Nucleation of superconductivity in a film in a reversing magnetic field

The linearized Ginzburg–Landau operator H = −∂²/∂x² + (−i∂/∂y − A(x))² acts in the continuum strip, with ∂ψ/∂x = 0 at x = 0 and ∂ψ/∂x = 0 at x = 3. The field B = A′ is 2 for 0 < x < 2 and −0.5 for 2 < x < 3, and A(0) = 0. Enclose E, the bottom of the spectrum.

Bounds are rounded outwards (lower ones down, upper ones up), and the least values of G and the parabolas' minima are rounded down. Gaps come from the printed numbers.

Here A = 2x and −½x + 5 in turn. For ψ = e^(iky)f(x), the potential for f is (A − k)², with lowest level E(k).

From above, take f = −17 + 36x − 4x² on 0.5 < x < 3, and 0 elsewhere.
x | ∫f² | ∫f′² | ∫Af² | ∫A²f²
0.5 to 2 | 8523/10 | 1032 | 54549/20 | 632493/70
2 to 3 | 34403/15 | 784/3 | 170751/20 | 4455699/140
The best k is ⟨A⟩ ≈ 3.580927, with energy 0.4111 + 12.9893 − 12.8230, so E ≤ 0.578.

At k = 3.6, for any continuous F, expanding ∫(f′ + Ff)² ≥ 0 bounds E(k) by the least of G = F′ − F² + (A − 3.6)².
x | F | G | least
0 to 0.25 | −6.52x | 6.44 − 14.4x − 38.5104x² | 0.433
0.25 to 0.5 | −1.16 − 1.88x | 9.7344 − 18.7616x + 0.4656x² | 0.470
0.5 to 0.75 | −2.22 + 0.24x | 8.2716 − 13.3344x + 3.9424x² | 0.488
0.75 to 1 | −2.82 + 1.04x | 6.0476 − 8.5344x + 2.9184x² | 0.431
1 to 1.25 | −3.14 + 1.36x | 4.4604 − 5.8592x + 2.1504x² | 0.496
1.25 to 1.5 | −3.14 + 1.36x | 4.4604 − 5.8592x + 2.1504x² | 0.469
1.5 to 1.75 | −3.02 + 1.28x | 5.1196 − 6.6688x + 2.3616x² | 0.430
1.75 to 2 | −2.6 + 1.04x | 7.24 − 8.992x + 2.9184x² | 0.441
2 to 2.25 | −1.64 + 0.56x | −0.1696 + 0.4368x − 0.0636x² | 0.449
2.25 to 2.5 | −1.55 + 0.52x | 0.0775 + 0.212x − 0.0204x² | 0.451
2.5 to 2.75 | −1.45 + 0.48x | 0.3375 − 0.008x + 0.0196x² | 0.440
2.75 to 3 | −1.45 + 0.48x | 0.3375 − 0.008x + 0.0196x² | 0.463
The boundary terms have the right sign, as F(0) = 0 ≥ 0 and F(3) = −0.01 ≤ 0, so E(3.6) ≥ 0.430, against an uncertified estimate of 0.514.

A ranges from 0 to 4, and beyond those k the potential only rises. In between, E(k) − k² is a minimum of functions linear in k, so it's concave and lies above its chords. Fine step potentials bound E(k) at each node:
k | E(k) ≥ | parabola below E back to the last node (rounded) | its minimum
0 | 1.999 | – | –
2 | 1.448 | k² − 2.2755k + 1.9990 | 0.704 at 1.14
3.2 | 0.653 | k² − 5.8625k + 9.1730 | 0.580 at 2.93
3.6 | 0.513 | k² − 7.1500k + 13.2930 | 0.512 at 3.58
4 | 0.653 | k² − 7.2500k + 13.6530 | 0.512 at 3.63
The weakest stretch, 3.2 to 3.6, gives E ≥ 0.512.

Finite elements at k = 3.607 give E ≤ 0.513812. Adding nodes where the bound is weakest, with each E(k) bounded to five places:
nodes | weakest k | lower | gap/max abs(B) | seconds
2 | 2.17 | −2.8 | 1.7 | 0.06
4 | 3.60 | 0.493 | 0.010 | 0.09
7 | 3.61 | 0.51366 | 7.6e-5 | 0.1
8 | 3.61 | 0.513759 | 2.7e-5 | 0.2
With 8 nodes, the parabolas stay above the unrounded upper bound outside [3.6, 3.62], so any minimizing k lies there.

At k = 3.607, ⟨x⟩ ≈ 2.31, ⟨(A − k)²⟩ ≈ 0.151 and E″ ≈ 1.8, and the regions hold 0.2542 and 0.7458 of the state (uncertified).